Glauber dynamics of a lattice gas on the triangular lattice

Every site of the triangular lattice (each site has 6 neighbours) has a particle (●) or none (○). A configuration's weight has a factor 1/4 per bond with both ends occupied and 1/5 per particle. At rate 1 each site is redrawn given the rest. Bound the generator's least nonzero decay rate Δ, for all large periodic systems whose sides are multiples of 6 cells.

All bounds and ranges are rounded outwards (lower limits down, upper ones up). The percentage width comes from the printed bounds.

Dobrushin's bound. A one-site difference between two coupled copies heals at rate 1. It spreads to a neighbour no faster than its influence, the total variation by which it changes that neighbour's law. So Δ ≥ 1 − Σ influence. Throughout, outside neighbours are treated as independent, even if shared or adjacent, which only adds cases. A site's law, as one neighbour (the partner) changes, with one row for each value of its odds:
other neighbours | odds ●:○ without the partner | P(●) if the partner is ●, ○ | influence (decimals rounded up)
●●●●● | 1:5120 | 1/20481, 1/5121 | 0.00015
●●●●○ | 1:1280 | 1/5121, 1/1281 | 0.00059
●●●○○ | 1:320 | 1/1281, 1/321 | 0.0024
●●○○○ | 1:80 | 1/321, 1/81 | 80/8667
●○○○○ | 1:20 | 1/81, 1/21 | 20/567
○○○○○ | 1:5 | 1/21, 1/6 | 5/42
Here 1 − (6·5/42) gives Δ ≥ 2/7.

Pairs. Minus the generator is a sum H of projectors hₓ = 1 − (conditional average over site x), which commute unless adjacent, so H² ≥ H + Σ{h,h′} over bonds. Also {h,h′} ≥ −c(h + h′), with c the two sites' maximal correlation given the rest. The largest distinct values:
their odds without each other | joint weights | c²
1:5, 1:5 | [[1,20], [20,100]] | 300²/(21·120·21·120) = 25/1764
So the largest c equals the largest influence, and this gains nothing on Dobrushin.

The coefficient of h may depend on the other sites, which h leaves alone. An exact check shows {h,h′} + ah + a′h′ ≥ 0 with these a, listed by the site's odds without its partner, for partner ●, ○:
1:5120 → −0.14, 3.96; 1:1280 → −0.77, 0.12; 1:320 → 0.09, 0.01; 1:80 → 0.2, 0.01; 1:20 → 0.29, 0.04; 1:5 → 0.45, 0.11
Over its bonds, a site's a add up to −6·0.14 = −0.84 amid ●●●●●●; 3.96 − 5·0.77 = 0.11 amid ●●●●●○; 2·0.12 + 4·0.09 = 0.6 amid ●●●●○○; 3·0.01 + 3·0.2 = 0.63 amid ●●●○○○; 4·0.01 + 2·0.29 = 0.62 amid ●●○○○○; 5·0.04 + 0.45 = 0.65 amid ●○○○○○; 6·0.11 = 0.66 amid ○○○○○○. The largest possible sum is 0.66, so Δ ≥ 0.34.

Clusters. A semidefinite program shares the products in H² among the bonds and the connected sets of k sites, so that each set's Σb{h,h′} + Σah is ≥ 0 for every boundary. Then Δ ≥ 1 − Σa, summed over the sets that contain a site.
k | shapes | boundary cases | Δ ≥ (each a constant) | Δ ≥ (each a depends on the neighbours) | unknowns in the latter | seconds
2 | 1 | 21 | 0.285 | 0.396 | 12 | 0.03
3 | 2 | 161 | 0.642 | 0.667 | 57 | 0.4
4 | 4 | 1220 | 0.656 | 0.676 | 180 | 13
Without the positive products of non-neighbours, k = 4 gives 0.668.

Upper bound. Δ ≤ ⟨H²⟩/⟨H⟩ for any test function. Take Σεₓuₓ, with u = 1, 0 on ●, ○ and ε having phases in multiples of π/3 whose differences have mean cosine −1/2 (averaging over the pattern's symmetric images gives every such bond that mean). With dₓ = hₓuₓ, the ratio is 1 + 2Σ_bonds Re(ε*ε′)⟨dd′⟩/Σ_sites |ε|²⟨d²⟩. Each average lies between its extremes over all boundary conditions of a surrounding patch:
patch | ⟨d²⟩ | ⟨dd′⟩ | Δ ≤
10 sites (0.01 s) | 0.078 to 0.131 | 0.0065 to 0.0145 | 0.852
14 sites (0.02 s) | 0.078 to 0.116 | 0.0065 to 0.0126 | 0.832
20 sites (0.5 s) | 0.0792 to 0.0901 | 0.0066 to 0.00962 | 0.781
Per cell, the last is 1 + (−3·0.0066)/(0.0901). So 0.676 ≤ Δ ≤ 0.781, a width of 13% of the upper bound.